Bound states of a network with nine attractive vertices and four leads

The wires are AF, BC, BD, CE, CF, EH, GH, HK, IJ, JM, MN of length 1; AB, DG, FI, IL of length 2. Half-infinite leads start at C, G, H and I. A continuous ψ has the energy ∫ψ′² + Σαψ(vertex)², with α = −2 at B, D, E, G, I and M; α = −1 at A, J and L; α = 0 at C, F, H, K and N. Count the levels λ = −κ² below the continuum, and bound them.

Bounds on λ and κ are rounded outwards (lower ones down, upper ones up), and for the supersolution κ coth κℓ is rounded down and κ/sinh κℓ up. Percentages and factors come from the printed bounds, and are rounded up.

For given vertex values, named after the vertices, the least energy is approached with ψ linear on the wires and nearly constant on the leads:

A²/2 + B²/2 + 3C² − D²/2 + 5F²/2 − G²/2 + 3H² + J² + K² − L²/2 + N² − AB − 2AF − 2BC − 2BD − 2CE − 2CF − DG − 2EH − FI − 2GH − 2HK − 2IJ − IL − 2JM − 2MN
= (K − H)² − (1/2)(L + I)² + (N − M)² − (M + J)² + 2(J − I/2)² + (1/2)(A − B − 2F)² − (1/2)(D + 2B + G)² + 2(H − E/2 − G/2)² − (1/2)(E + 2C + G)² + 2(B − C/2 − F/2 + G/2)² + (9/2)(C − F/3 + G/3)² − (G − F)² + (1/2)(F − I)² − (1/2)I².

With six negative squares, there are exactly six negative levels.

Cutting every wire at its midpoint lowers all levels, and forcing ψ = 0 at a vertex's neighbours raises the lowest. Either way, each attractive vertex is left at the centre of a star, whose κ solves one equation.

vertex | cut star | pinned star
A | κ[tanh(κ/2) + tanh(κ)] = 1, κ ≤ 0.888 | unbound: Σ1/ℓ = 3/2 ≥ 1
B | κ[2 tanh(κ/2) + tanh(κ)] = 2, κ ≤ 1.107 | unbound: Σ1/ℓ = 5/2 ≥ 2
D | κ[tanh(κ/2) + tanh(κ)] = 2, κ ≤ 1.362 | κ[coth(κ) + coth(2κ)] = 2, κ ≥ 0.742
E, M | κ[2 tanh(κ/2)] = 2, κ ≤ 1.544 | unbound: Σ1/ℓ = 2 ≥ 2
G | κ[1 + tanh(κ/2) + tanh(κ)] = 2, κ ≤ 0.926 | κ[1 + coth(κ) + coth(2κ)] = 2, κ ≥ 0.368
I | κ[1 + tanh(κ/2) + 2 tanh(κ)] = 2, κ ≤ 0.758 | unbound: Σ1/ℓ = 2 ≥ 2
J | κ[2 tanh(κ/2)] = 1, κ ≤ 1.044 | unbound: Σ1/ℓ = 2 ≥ 1
L | κ[tanh(κ)] = 1, κ ≤ 1.2 | κ[coth(2κ)] = 1, κ ≥ 0.957

So −2.39 ≤ λ₁ ≤ −0.915.

For given vertex values, the least energy plus κ²∫ψ² is a quadratic form. Its matrix Q has the diagonal α + κ×(leads) + Σκ coth κℓ and the off-diagonals −κ/sinh κℓ. At κ = 1.18, (κ coth κℓ, κ/sinh κℓ) is (1.426, 0.801) for ℓ = 1; (1.201, 0.225) for ℓ = 2. Rounded down and applied to (2, 2, 1, 3, 2, 2, 1, 1, 17, 55, 1, 20, 110, 62), Q gives

A: 1.627×2 − 0.225×2 − 0.801×2 = 1.202
B: 2.053×2 − 0.225×2 − 0.801×(1 + 3) = 0.452
C: 5.458×1 − 0.801×(2 + 2 + 2) = 0.652
D: 0.627×3 − 0.801×2 − 0.225×1 = 0.054
E: 0.852×2 − 0.801×(1 + 1) = 0.102
F: 4.053×2 − 0.801×(2 + 1) − 0.225×17 = 1.878
G: 1.807×1 − 0.225×3 − 0.801×1 = 0.331
H: 5.458×1 − 0.801×(2 + 1 + 1) = 2.254
I: 3.008×17 − 0.225×(2 + 20) − 0.801×55 = 2.131
J: 1.852×55 − 0.801×(17 + 110) = 0.133
K: 1.426×1 − 0.801×1 = 0.625
L: 0.201×20 − 0.225×17 = 0.195
M: 0.852×110 − 0.801×(55 + 62) = 0.003
N: 1.426×62 − 0.801×110 = 0.302

Such a positive vector with no negative row (a supersolution) makes Q positive semidefinite, so λ₁ ≥ −1.3924. In general Q has one negative pivot for each level below −κ². Take the pivots from A to N.

At κ = 1.178 they are 1.62, 2.02, 5.13, 0.286, 0.716, 3.44, 1.62, 4.10, 2.99, 1.63, 1.27, 0.180, 0.452, 0.0030, and at 1.177 the negative one is N's −0.0054, so −1.3877 ≤ λ₁ ≤ −1.3853.
At κ = 1.087 they are 1.48, 1.81, 4.81, 0.072, 0.531, 2.82, 0.487, 0.533, 2.60, 1.47, 0.050, 0.069, 0.141, −3.50, and at 1.086 the negative ones are H's −0.044 and N's −1.4, so −1.1816 ≤ λ₂ ≤ −1.1793.
At κ = 0.994 they are 1.34, 1.59, 4.47, −0.161, 0.503, 3.10, 1.73, 3.28, 2.34, 1.31, 1.09, −0.0087, 0.563, 0.019, and at 0.993 the negative ones are D's −0.16, L's −0.0097 and N's −0.12, so −0.9881 ≤ λ₃ ≤ −0.9860.
At κ = 0.813 they are 1.09, 1.20, 3.77, −0.702, 0.245, 2.29, 1.01, 0.685, 1.72, 0.955, 0.027, −0.244, −0.321, 3.72, and at 0.812 the negative ones are D's −0.71, K's −0.015, L's −0.17 and M's −0.24, so −0.6610 ≤ λ₄ ≤ −0.6593.
At κ = 0.525 they are 0.762, 0.622, 2.33, −2.63, −0.074, 2.37, 0.476, 1.21, 0.586, −0.377, 1.54, −0.123, 1.28, 0.375, and at 0.524 the negative ones are D's −2.6, E's −0.075, J's −0.44, L's −0.17 and N's −0.80, so −0.2757 ≤ λ₅ ≤ −0.2745.
At κ = 0.18 they are 0.532, 0.093, −7.43, 4.13, −0.336, 0.351, −0.753, 13.9, −0.016, 63.6, 0.941, −0.236, 0.988, 0.0090, and at 0.179 the negative ones are C's −7.5, E's −0.34, G's −0.76, I's −0.019, L's −0.24 and N's −0.0031, so −0.03240 ≤ λ₆ ≤ −0.03204.

Against those upper bounds, κ² of the deepest cut stars overstates the binding energies by at most 73%, a factor of 2.1, 89%, a factor of 2.2, a factor of 4.5 and a factor of 35, and the supersolution, with κ set just above the numerical ground state's, overstates the first by at most 0.52%.

With R the inverse of the zero-energy form's matrix, changing one α by −1/Rᵥᵥ makes that form singular, and a level passes through zero.

vertex | α | Rᵥᵥ | the count becomes
A | −1 | 19/9 | 7 for α < −28/19 ≈ −1.47
B | −2 | 1/9 | 7 for α < −11
C | 0 | 1/9 | 7 for α < −9
D | −2 | 1/9 | 7 for α < −11
E | −2 | −11/9 | 5 for α ≥ −13/11 ≈ −1.18
F | 0 | 0 | 6 for every α
G | −2 | −1 | 5 for α ≥ −1
H | 0 | 1/9 | 7 for α < −9
I | −2 | −2 | 5 for α ≥ −3/2
J | −1 | 0 | 6 for every α
K | 0 | 10/9 | 7 for α < −9/10 ≈ −0.900
L | −1 | −4 | 5 for α ≥ −3/4
M | −2 | −1 | 5 for α ≥ −1
N | 0 | 0 | 6 for every α